A lower bound from overlapping impurity models for an acyclic C₁₄H₁₆ hydrocarbon in the Hubbard model

The molecule is C₁₄H₁₆, with the SMILES C=CC(C=C)=CC(=C)C=C(C=C)C=C. Its 14 carbons, numbered in that order, have one π orbital each, and the 13 bonds are 1–2–3–4–5, 6–7–8, 9–10–11–12, 13–14, 3–6, 7–9 and 10–13. The Hamiltonian is H = −Σ tᵢⱼhᵢⱼ + U Σ nᵢ↑nᵢ↓, where hᵢⱼ = Σσ (c†ᵢσ cⱼσ + h.c.) hops along a bond. The hopping tᵢⱼ is 0.9 on 2–3, 3–4, 6–7, 7–9, 10–11 and 10–13, and 1.1 on the other bonds, with U = 2.

We bound E₀, the lowest energy of this finite lattice model with 14 π electrons, by writing H as small impurity models plus free electrons.

Bounds are rounded outwards (lower ones down, upper ones up). Gaps and their percentages come from the printed numbers.

The Hückel levels are ±2.134, ±1.907, ±1.461, ±1.100 (twice), ±0.634 and ±0.427, so 14 free electrons close a shell below a gap of 0.854. The best determinant found, which breaks spin symmetry with |n↑ − n↓| up to 0.47, gives −10.559 and a matrix-product state of bond dimension 320 gives E₀ ≤ −11.749. The difference, 1.190, serves as the correlation energy.

Let P be the spin-summed density matrix of free electrons at a temperature τ. For τ = 0.5, the best of seven tried for single atoms, the chemical potential is 0.00 and the occupations, each rounded from its full value, are 1.97, 1.96, 1.90, 1.80 (×2), 1.56, 1.40, 0.60, 0.44, 0.20 (×2), 0.10, 0.04 and 0.03. In P, atom i is tied to just one other orbital, its bath fᵢ ∝ Σ Pᵢⱼcⱼ over j ≠ i. Since 2n↑n↓ = (n − 1)² + (n − 1), we take from H, for each atom, the two-orbital piece (nᵢ − 1)² − vΣσ(c†ᵢσfᵢσ + h.c.), with fᵢ normalized. What remains has no interaction, and the lowest energies of all the parts add up to a lower bound, although the fᵢ overlap. A piece's lowest energy is 0.5 − √(0.25 + 4v²). Below, fᵢ is row i of 100P, rounded and without its smallest entries, for the first of the equivalent atoms; v is tuned; and the slack is the piece's mean in the symmetry-averaged trial state less its bound.

atoms | fᵢ ∝ | v | energy ≥ | slack
1, 5, 12, 14 | 73c₂ − 11c₆ − 7c₄ + 3c₈ | 0.38 | −0.4098 | 0.032
2, 4, 11, 13 | 73c₁ + 42c₃ − 7c₅ − 5c₇ | 0.67 | −0.9303 | 0.035
3, 10 | 60c₆ + 42c₂ + 42c₄ − 10c₈ − 6c₉ | 0.51 | −0.6360 | 0.077
6, 9 | 60c₃ + 43c₇ − 11c₁ − 11c₅ − 6c₁₀ | 0.37 | −0.3931 | 0.075
7 | 65c₈ + 43c₆ + 43c₉ − 5c₂ − 5c₄ − 5c₁₁ − 5c₁₃ | 0.75 | −1.0812 | 0.065
8 | 65c₇ − 10c₃ − 10c₁₀ + 3c₁ + 3c₅ + 3c₁₂ + 3c₁₄ | 0.22 | −0.1661 | 0.088

The 14 pieces add up to at least −8.6659. H's one-body matrix less theirs has eigenvalues e = ±0.9138, ±0.6533, ±0.3003, ±0.0572 (twice), ±0.0337 and ±0.0020, and the remainder is Σ e(n − 1) over those orbitals. With 14 electrons Σ e(n − 1) is at least −4.036, so E₀ ≥ −4.036 − 8.6659 = −12.7019. The 14 pieces' slacks add up to 0.725, which is 76% of the 0.9529 between this and the upper bound. The pieces take so much hopping that the gap at the Fermi level shrinks from 0.854 to almost nothing in the remainder.

With P unrounded, τ sets how far the baths reach. A piece can also be a bond with its baths (orthogonalized to it and each other), any one-body terms and tuned shares of U. Each bound is found and verified in about 0.1 s for atoms and 0.5 s for bonds, and gaps are shares of the correlation energy.

τ | neighbours' share of Σ Pᵢⱼ², i ≠ j | E₀ ≥ from 14 atoms | gap | E₀ ≥ from 13 bonds | gap
0.1 | 89% | −13.160 | 119% | −11.992 | 20%
0.2 | 92% | −12.920 | 98% | −12.005 | 22%
0.3 | 94% | −12.735 | 83% | −12.010 | 22%
0.5 | 97% | −12.653 | 76% | −11.965 | 18%
0.7 | 99% | −12.733 | 83% | −11.927 | 15%
1 | 99.5% | −12.892 | 96% | −11.933 | 15%
2 | >99.9% | −13.140 | 117% | −12.013 | 22%

At τ = 0.7, the 15 connected triples with their baths (up to six orbitals, 14 s) give E₀ ≥ −11.833, a gap of 7.1%. Without baths, the bounds and gaps are −17.527 (486%) for atoms, −14.665 (245%) for bonds, −12.827 (91%) for triples and −12.288 (45%) for connected sets of four. At best, −11.833 ≤ E₀ ≤ −11.749. At other U, the best of those temperatures give:

U | best determinant | E₀ ≤ | τ | E₀ ≥ from atoms | gap | τ | E₀ ≥ from bonds | gap
0.5 | −15.7767 | −15.8544 | 0.2 | −15.9764 | 157% | 0.1 | −15.8720 | 23%
1 | −14.026 | −14.336 | 0.3 | −14.710 | 121% | 0.1 | −14.404 | 22%
4 | −6.248 | −8.150 | 1 | −9.626 | 78% | 1 | −8.431 | 15%
8 | −3.279 | −4.717 | 2 | −6.074 | 94% | 2 | −4.946 | 16%